Free energy of the spin-½ XXZ model on the bilayer Lieb lattice at T = 6

The infinite bilayer Lieb lattice has sites A to F in each cell (x,y). The bonds are A–B, A–C, A–C(−1,0), A–E, A–E(0,−1), B–D, B–D(−1,0), B–F, B–F(0,−1), C–D, E–F and their translates, where a bare letter means cell 0. Each site has Pauli matrices X, Y, Z, and H is the sum of −XᵢXⱼ − YᵢYⱼ − 3 ZᵢZⱼ over bonds. Bound f = −T ln tr e^(−H/T) per site.

Bounds are rounded outwards (lower ones down, upper ones up). Gaps and their scale Δ come from the printed numbers, and Δ is rounded up.

Cover the lattice with copies of a tile of N sites. The product of their Gibbs states gives Nf ≤ −T ln tr e^(−H_tile/T) + ⟨cut bonds⟩ (Gibbs–Bogoliubov). For a lower bound, put bonds related by H's symmetries in one class, and divide each coupling in the tile by the share of its class that the tiles keep. H is then the mean of that tiling's symmetric images, and as f is concave in H, Nf is at least the scaled tile's free energy.

The tile 1 = A, 2 = B, 3 = C, 4 = D, 5 = E, 6 = F has the trace 2e^(7/2) + 2e^(2.02) + 2e^(11/6) + 2e^(1.60) + 2e^(1.58) + … ≈ 176.31, and the cut bonds average zero, so f ≤ −5.1722. Scaling 1–3, 2–4, 1–5, 2–6 by 2 makes the trace 2e^(11/2) + 2e^(3.21) + 2e^(17/6) + e^(2.59) + e^(2.57) + … ≈ 737.34, so f ≥ −6.6031.

These are the bounds from the most compact tiles found, with times that leave out that search.
N | bonds kept | f ≥ | f ≤ | time
6 | 7 of 11 | −6.6031 | −5.1722 | 0.02 s
12 | 16 of 22 | −6.3450 | −5.3285 | 2 s

Now order the sites by y, then x, then letter. Give each a shield, a few earlier sites, and let h be its bonds to earlier sites. By strong subadditivity, f is at least the mean over sites of ⟨h⟩ − T[S(site and shield) − S(shield)]. Each term alone is at least −T ln λmax(R), where R is e^(−h/T) traced over the site.
A has the earlier neighbours C(−1,0), E(0,−1), and R has eigenvalues 2.000, 2.166, 3.146 (×2). Its shield then grows by D(−1,0), F(0,−1), E(1,−1).
B has the earlier neighbours A, D(−1,0), F(0,−1), and R has eigenvalues 2.289 (×4), 2.555 (×2), 4.789 (×2). Its shield then grows by F(1,−1), E(1,−1).
C has the earlier neighbour A, and R = 2.289. Its shield then grows by E(1,−1), B, F(1,−1), E(2,−1).
D has the earlier neighbours C, B, and R has eigenvalues 2.000, 2.166, 3.146 (×2). Its shield then grows by F(1,−1), E(1,−1), F(2,−1).
E has the earlier neighbour A, and R = 2.289. Its shield then grows by B, E(−1,0), F(−1,0), E(−2,0).
F has the earlier neighbours E, B, and R has eigenvalues 2.000, 2.166, 3.146 (×2). Its shield then grows by F(−1,0), E(−1,0), F(−2,0).
So −ln(3.146 × 4.789 × 2.289 × 3.146 × 2.289 × 3.146) gives f ≥ −6.67. The Markov entropy decomposition instead minimizes that mean over density matrices that agree wherever their images under H's symmetries overlap, with shields grown to k sites. Its gap to the best tiling's f ≤ −5.3285 is given relative to Δ = 1.79, the most that the best lower bound lets f lie below −T ln 2.
k | unknown averages | f ≥ | gap/Δ | time
1 | 18 | −6.4352 | 62% | 0.2 s
2 | 20 | −6.1480 | 46% | 0.2 s
3 | 83 | −6.0815 | 42% | 0.4 s
4 | 242 | −6.0186 | 39% | 0.9 s
5 | 1206 | −5.9479 | 35% | 9 s

These are some uncertified averages in the density matrices that attain those bounds, with a dash where none of them holds the sites.
average | k = 1 | k = 2 | k = 5
⟨XX⟩ on A, B | 0.029 | 0.036 | 0.033
⟨ZZ⟩ on A, B | 0.708 | 0.796 | 0.787
⟨XX⟩ on A, C | 0.034 | 0.045 | 0.044
⟨ZZ⟩ on A, C | 0.705 | 0.701 | 0.683
⟨XX⟩ on C, D | 0.031 | 0.053 | 0.047
⟨ZZ⟩ on C, D | 0.706 | 0.681 | 0.677
⟨ZZ⟩ on C(−1,0), E(0,−1) | 0.975 | 0.703 | 0.551
⟨ZZ⟩ on A, D(−1,0) | 0.978 | 0.775 | 0.649
⟨ZZ⟩ on A, E(1,−1) | – | 0.977 | 0.623

With translations as the only lattice symmetry, k = 4 gives −6.0438. For comparison, the high-temperature series −T ln 2 − (121/12)T⁻¹ + (11/2)T⁻² − (71/8)T⁻³ is no bound. It is set beside the bounds on f here.
T | k = 4 ≥ | tiles ≤ | series
24 | −17.050 | −16.934 | −17.047
12 | −9.162 | −8.908 | −9.125
6 | −6.019 | −5.328 | −5.728
3 | −5.514 | −4.248 | −5.158
3/2 | −5.501 | −4.087 | −7.947